Hooke's atom, between two solvable couplings

Two electrons in ℝ³ have H = ½(p₁² + p₂² + r₁² + r₂²) + V in oscillator units, with V = 6/r at distance r. In atomic units that is ω = 1/36. E is the lowest level with relative angular momentum 2 (a singlet) and an unexcited centre of mass.

Bounds are rounded outwards (lower ones down, upper ones up), and λ's fraction of the way between the solvable couplings is rounded down. Relative errors come from the printed numbers.

Write the state as f(r) times the free r² exp(−r²/4). On f, H = 5 + K + V, and means ⟨…⟩ have the weight r⁶ exp(−r²/2). Here Krᵏ = k rᵏ − k(k + 5) rᵏ⁻². With V = λ/r and ε = E − 5, f = Σcₖrᵏ needs k(k + 5)cₖ = λcₖ₋₁ + (k − 2 − ε)cₖ₋₂, with c₀ = 1.

To end at degree 2 the series needs ε = 2, and then c₁ = (1/6)λ, c₂ = −1/7 + (1/84)λ² and c₃ = −(13/1008)λ + (1/2016)λ³. The largest zero of c₃, λ² = 26, λ ≈ 5.09902, gives the nodeless ground state f ≈ 1 + 0.8498r + 0.1667r².

To end at degree 3 the series needs ε = 3, and then c₁ = (1/6)λ, c₂ = −3/14 + (1/84)λ², c₃ = −(23/1008)λ + (1/2016)λ³ and c₄ = 1/168 − (5/5184)λ² + (1/72576)λ⁴. The largest zero of c₄, λ² = 35 + √793, λ ≈ 7.94734, gives likewise f ≈ 1 + 1.325r + 0.5376r² + 0.06765r³.

ε(λ) is concave, being a minimum of linear functions, and λ = 6 lies at least 0.31631 of the way from 5.09902 to 7.94734, so ε ≥ 2 + 0.31631 ≥ 2.3163. The two exact states, used as trial states, give the tangents 2 + 0.90098 × 0.36372 ≤ 2.3278 and 3 − 1.94734 × 0.33938 ≤ 2.3392, whose slopes are their means of 1/r. The chord can be rescaled. Give the first problem 0.69 of the relative kinetic energy and 0.662 of the trap, and the second the rest. They use 5.09902(0.69³ × 0.662)^¼ + 7.94734(0.31³ × 0.338)^¼ ≈ 5.9996 of λ, so ε ≥ (11/2)√(0.69 × 0.662) + (13/2)√(0.31 × 0.338) − 7/2 ≥ 2.3212.

At λ = 6 itself, take ε = 2.286, the best from a scan, and stop at degree 3, working with exact coefficients and rounding only for display:
f ≈ 1 + r + 0.26529r² + 0.012738r³
(K + V − 2.286)f ≈ 0.0005569r² + 0.009095r³.
Both are positive, so Barta gives ε ≥ 2.286.
With 2.5 and degree 2:
f ≈ 1 + r + 0.25r²
(K + V − 2.5)f ≈ −0.1250r².
Their signs differ everywhere, so the mean energy is lower and ε ≤ 2.5.

⟨Krᵏ⟩ = 0 and ⟨r⟩ = μ = (16/5)√(2/π) ≈ 2.553231 give ⟨r²⟩ = 7, ⟨r³⟩ = 8μ, ⟨r⁴⟩ = 63, ⟨r⁵⟩ = 80μ and ⟨r⁶⟩ = 693. So Barta's unrounded f has ⟨f²⟩ ≈ 35.710, mean 2.286 + 0.0380260 and variance 0.0002178. The series ends at degree 4 with one change of sign at λ ≈ 5.404, where the second level is therefore at least 4, and it rises with λ, so Temple subtracts 0.0002178/(4 − 2.3240260).

Against the estimate ε ≈ 2.32391059 from 14 powers:
method | ε | relative error
chord | ≥ 2.3163 | 0.33%
rescaled chord | ≥ 2.3212 | 0.12%
series of degree 3 | ≥ 2.286 | 1.6%
Temple | ≥ 2.323896 | 0.00063%
better tangent | ≤ 2.3278 | 0.17%
series of degree 2 | ≤ 2.5 | 7.6%
mean of Barta's f | ≤ 2.32403 | 0.0051%
Hence 7.323896 ≤ E ≤ 7.32403.